Twelve spin-½ bosons on Haldane's sphere at 2l = 6 with Coulomb repulsion, total spin 0

N = 12 spin-½ bosons share the 7 orbitals of one Landau level on a sphere, a finite shell with l = 3. That is the value 2l = (1/2) N of the bosonic integer Hall ν = 2 state. With n_m the number of pairs of angular momentum 2l − m (spin triplets for even m, singlets otherwise), and Haldane's pseudopotentials V_m as coefficients,
H = 1.0196 n₀ + 0.5302 n₁ + 0.4149 n₂ + 0.3622 n₃ + 0.3336 n₄ + 0.3179 n₅ + 0.3109 n₆.
These are the rounded values for 1/r (in units of e²/εℓ) in the n = 0 Landau level, with r the chord in magnetic lengths ℓ and radius √3. There is no neutralizing background. Bound the lowest energy E with total spin S = 0.

Bounds are rounded outwards (lower ones down, upper ones up), and the certificate's constant down. Gaps come from the printed numbers.

The 7 numbers n_m ≥ 0 sum to 66, of which S(S + 1)/2 + 3N(N − 2)/8 = 45 are triplets. Spread evenly over the pair states they give 39.81, the mean energy of all 60,984 states with S = S_z = 0. The best S = 0 vector in 37,834 occupation states (2 s) gives E ≤ 34.16. Gaps to the upper bound are given as shares of the 5.65 gained below that mean.

Minimizing ⟨H⟩ over mean n_m, under conditions that every state obeys, bounds E from below. The rank-k density multipole has the square G_k = 12 + 2 Σ R_k(m) n_m ≥ 0, where the 6j symbol in R_k(m) = 7(−1)^m{3 3 6−m; 3 3 k} makes it a polynomial in x = (6 − m)(7 − m)/24 − 1: R₁ = x, R₂ = (24 x² + x − 8)/15. The spin density gives G′_k = 36 + 2 (Σ_triplet − 3 Σ_singlet) R_k n_m ≥ 0.
With G₁ alone, the minimum 28.96 has n₁ = 16, n₂ = 45 and n₃ = 5, where R₁ ≈ 0.250, −0.167, −0.500 and G₁ = 0.
With G₁ and G₂ alone, the minimum 32.87 has n₀ = 555/77, n₁ = 21, n₂ = 279/11 and n₆ = 87/7, where R₂ ≈ 0.417, −0.417, −0.500, 1.000 and G₁ = G₂ = 0.
With G₁, …, G₃ alone, the minimum 33.46 has n₀ = 670/77, n₁ = 21, n₂ ≈ 17.30, n₄ = 115/7 and n₆ = 18/7, where R₃ ≈ 0.167, −0.500, 0.167, 0.167, −1.000 and G₁ = G₂ = G₃ = 0.
Each row gives the bound, and the multipole that its minimum violates most (relative to its constant term), both from unrounded n_m.
conditions | E ≥ | gap | worst multipole | time
G_k, k ≤ 1 | 28.96 | 92% | G₂ = −48 | <1 ms
G_k, k ≤ 2 | 32.87 | 23% | G₃ = −23 | <1 ms
G_k, k ≤ 3 | 33.46 | 12% | G′₁ = −18 | 1 ms
all G_k, G′_k | 33.56 | 11% | all ≥ 0 | 2 ms
Onsager's choice, subtracting the potential's own multipole expansion, gives 33.29 (gap 15%).

A rounded certificate for the full linear program subtracts
0.2159 G₁ + 0.1084 G₂ + 0.0258 G₃ + 0.0055 G′₁ + 0.0419 (triplets − 45)
from H, leaving the constant −2.5137 and pair energies ≥ 0.5465. So E ≥ 66·0.5465 − 2.5137 ≥ 33.55. The best trial state's excess of 0.61 over that sits, by unrounded values, in G₂ (38%), G₃ (30%), G′₁ (21%) and n₃ (10%), with the other 1% in smaller terms. The unrounded certificate, which isn't printed, proves the stronger 33.56.

In all, 33.56 ≤ E ≤ 34.16, with the lower bound from the unrounded certificate.

The mean n_m at each optimum, and the structure factor from all the unrounded n_m (uncertified):
m | x | spread evenly | linear program | best trial
0 | 0.75 | 20.89 | 9.11 | 10.77
1 | 0.25 | 11.00 | 19.07 | 15.82
2 | −0.17 | 14.46 | 20.10 | 20.26
3 | −0.50 | 7.00 | 0 | 2.29
4 | −0.75 | 8.04 | 13.21 | 12.41
5 | −0.92 | 3.00 | 1.93 | 2.89
6 | −1.00 | 1.61 | 2.57 | 1.56
G_k/12 for k = 1, …, 6, linear program: 0, 0, 0, 1.27, 2.23, 2.23.
Best trial: 0.00, 0.17, 0.58, 1.30, 2.23, 1.83.

The same conditions, spin by spin:
S | E ≥ | E ≤
0 | 33.56 | 34.16
1 | 33.60 | 34.45
2 | 33.68 | 34.64
3 | 33.81 | 34.69
4 | 33.99 | 34.94
5 | 34.30 | 35.35
6 | 34.88 | 35.48
The ground state must have S ≤ 4. A Zeeman term −B S_z forces S = 6 when B > 1.18, and can't when 0 ≤ B < 0.12.